Torsional levels of dichloroacetaldehyde

Let φ be the H–C–C–O dihedral angle of dichloroacetaldehyde (SMILES O=CC(Cl)Cl). In cm⁻¹, on 2π-periodic functions,

H = −(d/dφ)F(d/dφ) + V, F = 1.8 − 0.27 cos 2φ,
V = 795 − 443 cos φ − 33 cos 2φ − 352 cos 3φ + 37 cos 4φ − 4 cos 5φ.

V was fitted to MP2/def2-TZVP energies along a relaxed scan (rms error 6 cm⁻¹), and F to the inverse reduced moment of inertia; the rounded numbers define H. Let E₀ < E₁ < … be the levels whose states are even in φ. Bound the ground level E₀ and the spacings above it, and find what they prove about the shape of dichloroacetaldehyde. All claims are about this model, not about experiment.

Bounds, including derived ones, the tabulated min U and any figure marked "at least", are rounded outwards (lower ones down, upper ones up). Percentages come from the printed numbers.

Between 0° and 180°, V peaks at 72° (977.1) and 180° (1598.0). The well at 0° has V = 0.000 and V″ = 3251.00, so its harmonic quantum is √(2·1.53000·3251.00) = 99.740 and its harmonic ground level 49.870. The well at 117° has V = 659.167 and V″ = 2933.61, so its harmonic quantum is √(2·1.96183·2933.61) = 107.287 and its harmonic ground level 712.811.

For any S(φ), Barta's inequality with exp S gives E₀ ≥ min U, where U = V − (FS′)′ − FS′². A cosine series S makes U a polynomial in cos φ, whose minimum is checked by Sturm's theorem.

S = 18.7 cos φ gives U ≈ 456.7 − 406.8 cos φ + 328.9 cos 2φ − 359.6 cos 3φ + 13.4 cos 4φ − 4.0 cos 5φ, with the minima 28.6 at 0° and 32.3 at 106°.

S = 12.4995 cos φ + 4.97677 cos 2φ gives a U with the minima 49.58207 at 0° and 49.58201 at 12°.

S = 21.19994 cos φ + 1.48937 cos 2φ + 0.58353 cos 3φ gives a U with the minima 49.58606 at 0°, 49.58601 at 12° and 49.58669 at 102°.

cosines in S | best min U found | distance to the upper bound 49.589593, relative to the zero-point energy 49.6 | time
1 | 28.6 | 42% | 90 ms
2 | 49.5820 | 0.015% | 100 ms
3 | 49.5860 | 0.0072% | 200 ms
4 | 49.589584 | 1.8×10⁻⁵% | 300 ms

Excited levels need another argument. Keep cos mφ for m ≤ M. Within the omitted waves H ≥ 1.53m², and only the first 5 of them couple back, so a finite matrix bounds every level from below. That floor passes E₄ only from m ≈ √(711.0/1.53) = 21.6. The upper ends are Ritz values, and the results after this table use M = 42. Rows that would repeat the one above are left out.

M | E₀ | E₄ | time
6 | [−90, 81] | [152, 933] | 7 ms
12 | [42.1, 50.6] | [321, 808] | 10 ms
18 | [49.580, 49.596] | [572, 712] | 20 ms
24 | [49.589586, 49.589600] | [711.031954, 711.031956] | 20 ms
30 | [49.589592, 49.589593] | [711.031955, 711.031956] | 30 ms

In this table Barta's bound with 4 cosines is passed at M = 24. The lowest harmonic level, 49.870, is too high by at least 0.28.

With E₁ in [242.2857, 242.2858], the spacing E₁ − E₀ is 192.69 to 192.70. The same truncation works in the other sector, where the bounds are subtracted before rounding. Among sin mφ, the lowest level is 97.513 to 97.514 above E₀. E₀ is about 927.5 below the lowest peak, at 72°.

Which levels belong to the well at 117°? A Ritz vector's residual, over the certified distance to the neighbouring levels, bounds the error in any probability (Davis–Kahan), here by 5×10⁻⁶. The weights from 72° to 180°, with its symmetric images, are:

level | energy | weight
E₀ | [49.589592, 49.589593] | ≤ 0.001
E₁ | [242.2857, 242.2858] | ≤ 0.001
E₂ | [424.9417, 424.9418] | ≤ 0.001
E₃ | [595.7778, 595.7779] | ≤ 0.001
E₄ | [711.031955, 711.031956] | ≥ 0.999

So E₄ is the first of these levels to lie mostly in that range, and it is below the well's rim, 977.1. That conformer of dichloroacetaldehyde is 661.44 to 661.45 cm⁻¹ above the ground level. Against the well at 0°, the minima alone would say 659.17, and the harmonic levels 662.94.

Gaps and ratios use the printed bounds unless stated. Intermediate decimals and uncertified values are each rounded from full precision, but the harmonic levels and the differences between wells use the printed ones.